LiBe⁶⁺ at a bond length of 0.3: finding a lower bound with a short, complete proof

An electron moves around two fixed nuclei on the z axis: A, of charge 4, at z = −0.15, and B, of charge 3, at z = 0.15. Its distances are a from A and b from B. E is the ground-state energy. In atomic units, without the constant Coulomb energy between A and B,
  H = −∇²/2 + V, with V = −4/a − 3/b.
A large variational calculation gives a computed E, which guides the searches but is not used in the proofs. The task is to prove a lower bound without a basis set, and to find an upper bound.

Use the prolate spheroidal coordinates λ = 10(a + b)/3 and μ = 10(a − b)/3, and let p = λ² − μ², so that λ ≥ 1, −1 ≤ μ ≤ 1 and V = 20μ/(3p) − 140λ/(3p). The lowest state is unique and has no nodes, so it is a function of λ and μ. With Δ = ∇²,
  |∇λ|² = 400(λ² − 1)/(9p), |∇μ|² = 400(1 − μ²)/(9p), ∇λ·∇μ = 0, Δλ = 800λ/(9p), Δμ = −800μ/(9p).

The local energy of φ = exp(−S) is
  W = Hφ/φ = V + ΔS/2 − |∇S|²/2.
For any state ψ of this form, integration by parts gives ⟨ψ|H − W|ψ⟩ = ∫|∇ψ − ψ∇φ/φ|²/2 ≥ 0, so E ≥ inf W (Barta's inequality). Here S must be finite inside the region. It may have cusps, but no kink across a surface, which would add a delta function to W. To be checked by hand, the proof must be short, so allow at most 15 terms in the numerator of W minus a constant, as one fraction in λ and μ. Limits are for ε → 0⁺. Proved bounds are rounded outwards, the window comes from the printed bounds, and its percentage is rounded up.

A beam search adds simple terms to S one at a time, within that limit, with constants sized from the variational calculation. At each step it keeps up to three forms of S, judged by their gap to the computed E and the length of the numerator, and in all it tries about 80. The steps below retrace the winning form, and show in hindsight that all but the last fall short of the final bound. Each new term is compared with others that are picked afterwards, from those that do clearly worse, or from the best few of those that are too long for the search.

Start with S = αλ + βμ, for which
  W = −200α²(λ² − 1)/(9p) − 200β²(1 − μ²)/(9p) + 20(20α − 21)λ/(9p) + 20(3 − 20β)μ/(9p).
A search over simple configurations finds a few that bound inf W from above.
  At λ = 1 + ε, μ = 1 (at B), εW tends to C₁ = 200α/9 − 200β/9 − 20, which must not be negative.
  At λ = 2, μ = −1 (on the axis, 0.15 from A), W is W₁ = −200α²/9 + 800α/27 + 400β/27 − 100/3.
So inf W ≤ W₁ + 2C₁/3 = −200α²/9 + 400α/9 − 140/3 = −220/9 − 200(α − 1)²/9. Whatever the coefficients, that is at most −24.4.

Some candidates for a term γf, with all the coefficients optimized (computed):
  f | terms in the numerator | best γ | inf W
  μ⁶ | 11 | −0.041 | −21.0
  1/(3 − μ) | 17 | −3.9 | −19.0
  μ² | 7 | −0.14 | −18.2
  μ⁴/λ² | 15 | −0.17 | −21.6
  μ⁴ | 10 | −0.068 | −20.0
  μ/(2 + λ) | 17 | no gain (meaning under about 1% of what is left to gain)
The winning form has f = μ², for which Δf = 800(1 − 3μ²)/(9p), so that S = αλ + βμ + γμ² and
  W = 400γ(1 − μ²)/(9p) − 200α²(λ² − 1)/(9p) + 20(20α − 21)λ/(9p) + 20(3 − 20β)μ/(9p) − 800γμ²/(9p) − 200(1 − μ²)(β + 2γμ)²/(9p).
A search over simple configurations finds a few that bound inf W from above.
  At λ = 1.5, μ = 0 (in the midplane), W is W₁ = −1000α²/81 − 800β²/81 + 800α/27 + 1600γ/81 − 280/9.
  At λ = 2, μ = −2/3 (0.20 from A), W is W₂ = −75α²/4 − 125β²/36 + 250βγ/27 − 500γ²/81 + 25α + 25β/3 − 25γ/6 − 55/2.
  At λ = 1.5, μ = 1 (on the axis, 0.075 from B), W is W₃ = −200α²/9 + 160α/3 − 320β/9 − 640γ/9 − 152/3.
So inf W ≤ 29W₁/100 + 16W₂/25 + 7W₃/100 = −1388α²/81 − 412β²/81 + 160βγ/27 − 320γ²/81 + 3824α/135 + 128β/45 − 776γ/405 − 6788/225, which is concave. Whatever the coefficients, that is at most −18.05.

Some candidates for a term δf, with all the coefficients optimized (computed):
  f | terms in the numerator | best δ | inf W
  ln(λ) | 9 | −0.063 | −17.90
  λμ | 11 | no gain
  μ/λ | 15 | −0.035 | −18.21
  ln(5 + λ − μ) | 21 | −0.46 | −18.12
  ln(10 + λ² − μ²) | 28 | 0.23 | −17.97
  λ² | 9 | no gain
  μ³ | 9 | −0.0090 | −18.11
Another candidate within the limit, ln(1 + λ), does better at this step. But the winning form has f = ln(λ), for which Δf = 400(1/λ² + 1)/(9p), so that S = αλ + βμ + γμ² + δ ln(λ) and
  W = −200δ(λ² − 1)/(9λ²p) + 400γ(1 − μ²)/(9p) + 400δ/(9p) + 20(20α − 21)λ/(9p) + 20(3 − 20β)μ/(9p) − 800γμ²/(9p) − 200(δ/λ + α)²(λ² − 1)/(9p) − 200(1 − μ²)(β + 2γμ)²/(9p).
A search over simple configurations finds a few that bound inf W from above.
  At λ = 1/ε + 1, μ = 0 (far away, in the midplane), W tends to W₁ = −200α²/9.
  At λ = 2, μ = −0.5 (0.23 from A), W is W₂ = −160α²/9 − 160αδ/9 − 40β²/9 + 80βγ/9 − 40γ²/9 − 40δ²/9 + 640α/27 + 160β/27 + 80γ/27 + 200δ/27 − 232/9.
  At λ = 1, μ = −0.5 (between A and B, 0.075 from A), W is W₃ = −200β²/9 + 400βγ/9 − 200γ²/9 + 1600α/27 + 800β/27 + 400γ/27 + 1600δ/27 − 200/3.
  At λ = 2, μ = 1 (on the axis, 0.15 from B), W is W₄ = −200α²/9 − 200αδ/9 − 50δ²/9 + 800α/27 − 400β/27 − 800γ/27 + 250δ/27 − 260/9.
So inf W ≤ 3W₁/100 + 73W₂/120 + 3W₃/25 + 29W₄/120 = −455α²/27 − 437αδ/27 − 145β²/27 + 290βγ/27 − 145γ²/27 − 437δ²/108 + 2324α/81 + 290β/81 − 290γ/81 + 4489δ/324 − 8279/270, which is concave. Whatever the coefficients, that is at most −17.84.

Some candidates for a term ηf, with all the coefficients optimized (computed):
  f | terms in the numerator | best η | inf W
  ln(3 + λ²) | 21 | −0.041 | −17.848
  μ³ | 11 | −0.0088 | −17.778
  ln(2 − μ) | 19 | 0.15 | −17.828
  μ⁵ | 14 | −0.0050 | −17.823
  1/λ² | 12 | −0.011 | −17.840
  μ⁶ | 15 | −0.00082 | −17.896
  λ² | 11 | no gain
The winning form has f = μ³, for which Δf = 800(μ − 2μ³)/(3p), so that S = αλ + βμ + γμ² + δ ln(λ) + ημ³.
The optimum has α ≈ 0.865, β ≈ 0.170, γ ≈ −0.132, δ ≈ −0.0651 and η ≈ −0.00877. To leave room to round the coefficients, aim for E ≥ −17.8. No short proof of that is found, so settle for E ≥ −17.82.

Round the coefficients to fractions one at a time, optimizing the rest again. Repeat with larger denominators, and keep the shortest proof found. With S = 0.866λ + 0.17μ − 0.132μ² − 0.066 ln(λ) − 0.008μ³,
  p(V + 17.82) = 891λ²/50 − 140λ/3 + 20μ/3 − 891μ²/50
  pΔS/2 = −22/(15λ²) − 22/15 + 1732λ/45 − 88/15 − 388μ/45 + 88μ²/5 + 32μ³/15
  p|∇S|²/2 = 200(433/500 − 33/(500λ))²(λ² − 1)/9 + 200(1 − μ²)(17/100 − 33μ/125 − 3μ²/125)²/9
The variables separate, as p(W + 17.82) = F + G with
  F = −5137/(3750λ²) − 4763/(1875λ) + 3398/225 − 31711λ/5625 + 6493λ²/5625
  G = −88/15 − 88μ/45 − 11μ²/50 + 32μ³/15 − 200(1 − μ²)(17/100 − 33μ/125 − 3μ²/125)²/9
Numerically, F is lowest near λ = 1.00, at 6.709, and G near μ = −0.61, at −6.688. As p > 0, it is enough to prove F ≥ 6.7 and G ≥ −6.7.
Clearing the denominators of F,
  N = 11250λ²(F − 6.7) = −15411 − 28578λ + 94525λ² − 63422λ³ + 12986λ⁴
Put λ = 1 + w, with w ≥ 0. Then
  N = 100 + 22150w − 17825w² − 11478w³ + 12986w⁴
Rounding each coefficient down gives N ≥ 100Q, where
  Q = 1 + 220w − 180w² − 120w³ + 120w⁴
    Its terms come closest to cancelling near w = 1.2, so try simple squares, including some that are small there, and choose among them by linear programming:
    = 15w(5 − 4w)²/2 + 120w²(1 − w)² + 1 + 65w/2
Clearing the denominators of G,
  M = 5625(6.7 + G) = 1075 + 220μ − 5317μ² − 804μ³ + 7620μ⁴ + 1584μ⁵ + 72μ⁶
Put μ = 2v − 1, with 0 ≤ v ≤ 1. Then
  M = 2450 − 29100v + 112220v² − 135072v³ + 12480v⁴ + 36864v⁵ + 4608v⁶
    Its terms come closest to cancelling near v = 0.8, so try simple squares, including some that are small there, and choose among them by linear programming:
    = (4 − 25v + 25v²)²(459 + 213v + 20v²)/3 + 90v(2 − 3v²)² + 2 + 4v + 265v²/3 + 49v³/3 + 105v⁴ + 37v⁵/3 + 1324v⁶/3
In the final forms, every term is a product of squares and of factors that are nonnegative in the allowed ranges, so W ≥ −17.82 everywhere, and E ≥ −17.82.

For an upper bound, try ψ = P exp(−S), with S = αλ and P a polynomial. With the parameters optimized (computed), a constant polynomial gives −17.412.
For one more term in it, 10 candidates are tried. The best, and a few of those that do clearly worse, would give:
  λ³: −17.415
  μ: −17.554
  λ²: −17.415
Keep μ.
The other nine are tried for the next term, and are listed in the same way:
  μ⁴: −17.626
  λ³: −17.556
  λμ²: −17.628
  μ²: −17.646
Keep μ².

Take S = 5λ/6 and P = 21 − 4μ + 3μ². By the variational principle E ≤ ⟨WP² + |∇P|²/2⟩/⟨P²⟩, where ⟨X⟩ is the mean of X with weight exp(−2S). Here
  W = V + ΔS/2 − |∇S|²/2 = 10(125 − 78λ + 54μ − 125λ²)/(81p)
  P² = 441 − 168μ + 142μ² − 24μ³ + 9μ⁴
  |∇P|²/2 = 800(4 − 12μ + 5μ² + 12μ³ − 9μ⁴)/(9p)
The volume element is proportional to λ² − μ², with μ from −1 to 1 and λ from 1 to ∞. Every integrand is then a polynomial times exp(−kλ), and the integrals Aₙ of λⁿ exp(−kλ) obey Aₙ = A₀ + nAₙ₋₁/k.
With the exact means, ⟨P²⟩ ≈ 484.989 and ⟨WP² + |∇P|²/2⟩ ≈ −8557.65, which proves E ≤ −17.645.

Together, −17.82 ≤ E ≤ −17.645, a window of 0.175. The continuum starts at 0, so the state is bound, and the window is at most 1.0% of its binding energy.